Closed-form bounds for a C₂₁H₁₅ radical with four hexagons in the Hubbard model

The molecule is C₂₁H₁₅, with the SMILES [CH2]C=C1C=CC2=CC3=C4C(=CC=C3)C(C=C)=CC=C4C2=C1. Its 21 carbons, numbered in that order, have one π orbital each, and the 24 bonds are 1–2–…–13, 14–15–16, 17–18–19–20–21, 3–21, 6–20, 8–13, 9–19, 10–14 and 14–17. The Hamiltonian is H = −t Σ hᵢⱼ + U Σ nᵢ↑nᵢ↓, where hᵢⱼ = Σσ (c†ᵢσ cⱼσ + h.c.) hops along a bond. Here t = 1 and U = 1, so energies are in units of t.

We bracket E₀, the lowest energy of this finite lattice model with 21 π electrons, from the bond graph and its spectrum. Working figures are rounded, while bounds come from interval arithmetic.

Bounds are rounded outwards (lower ones down, upper ones up), and working figures to the nearest. Gaps and percentages come from the printed bounds.

The graph is bipartite, with the 11 atoms 1, 3, 5, 7, 9, 11, 13, 14, 16, 18 and 20 on one sublattice and 10 on the other, so by Lieb's theorem the ground state has spin 1/2. Its adjacency matrix A has one zero eigenvalue, and the others are ±x, where y = x² solves y¹⁰ − 24y⁹ + 241y⁸ − … + 171 = 0. So x = 2.548676, 2.182458, 1.860561, 1.698986, 1.457013, 1.166646, 1 (twice), 0.759880 and 0.575780. Dropping the repulsion gives E₀ ≥ −2Σx ≥ −28.500.

At half filling the repulsion equals 0.5Σ(nᵢ − 1)². Give each atom all of its repulsion and half of each hop. Its d neighbours act as one orbital with hopping √d/2, so that star's lowest energy is 0.25 − √(0.0625 + d). With two of degree 1, 11 of degree 2 and eight of degree 3, E₀ ≥ −2×0.7808 − 11×1.1862 − 8×1.5000 = −26.6098.

Langer and Mattis's bound splits H − 5.25 by spin, into two copies of Tσ + 0.25Σsᵢ(nᵢσ − ½), where Tσ is one spin's hopping and sᵢ = 2nᵢ,−σ − 1 = ±1 is conserved. With s the diagonal matrix of those signs, each is at least −½tr√(A² + 0.0625 − 0.25(As + sA)). Changing sign on one sublattice reverses only the last term, so by concavity it can be dropped:
E₀ ≥ 5.25 − tr√(A² + 0.0625) ≈ 5.25 − 2(2.5609 + 2.1967 + 1.8773 + 1.7173 + 1.4783 + 1.1931 + 2×1.0308 + 0.7999 + 0.6277) − 0.25 = −24.0256, and the certified bound is E₀ ≥ −24.026.

For upper bounds, let the two spins fill the negative levels of −A with opposite staggered potentials ±Δ. At Δ = 0.05, with ω = √(x² + Δ²), each eigenvalue ±x contributes −x²/ω to the hopping energy and Δ/ω to the total staggered moment.

x | eigenvalues | ω | x²/ω | Δ/ω
2.548676 | 2 | 2.549 | 2.548 | 0.020
2.182458 | 2 | 2.183 | 2.182 | 0.023
1.860561 | 2 | 1.861 | 1.860 | 0.027
1.698986 | 2 | 1.700 | 1.698 | 0.029
1.457013 | 2 | 1.458 | 1.456 | 0.034
1.166646 | 2 | 1.168 | 1.165 | 0.043
1.000000 | 4 | 1.001 | 0.999 | 0.050
0.759880 | 2 | 0.762 | 0.758 | 0.066
0.575780 | 2 | 0.578 | 0.574 | 0.087
0.000000 | 1 | 0.050 | 0.000 | 1.000

The hopping energy is −28.478, and the moment per atom is m = 0.0885. Each atom's double occupancy is (1 − mᵢ²)/4, and uneven moments only lower the total, so this spin-density wave's repulsion is at most 5.25(1 − m²) ≈ 5.209, and E₀ ≤ −23.269. A self-consistent unrestricted determinant reaches −23.290, with |n↑ − n↓| = 0.27 (7), 0.19 (13), 0.18 (11), 0.14 (16), 0.12 (14, 18), 0.08 (1), 0.07 (5, 20), 0.06 (3), 0.04 (8, 12, 15, 17), 0.03 (4, 6, 10, 19, 21) and 0.02 (2, 9) on the atoms in brackets.

A product of singlets puts the six-electron ground state on the hexagons {3, 4, 5, 6, 20, 21} and {8, 9, 10, 11, 12, 13} (at most −6.6011 each) and the two-electron one on 1–2, 14–17, 15–16 and 18–19 (0.5 − √4.25 = −1.5616 each), and leaves one electron on atom 7. The other eight bonds average to zero, so E₀ ≤ −19.448.

With the unrestricted determinant, −24.026 ≤ E₀ ≤ −23.290, a gap of 3.2% of that state's binding energy from separate atoms. Redoing the closed-form constructions at other U gives:

U | E₀ ≥ | ≤ spin-density wave | ≤ product of singlets | gap to the best of these
0.5 | −26.134 | −25.880 | −21.612 | 0.98%
2 | −20.504 | −18.119 | −15.763 | 13%
4 | −15.529 | −10.981 | −10.651 | 41%
8 | −10.078 | −5.854 | −5.984 | 68%
16 | −5.680 | −2.981 | −3.105 | 83%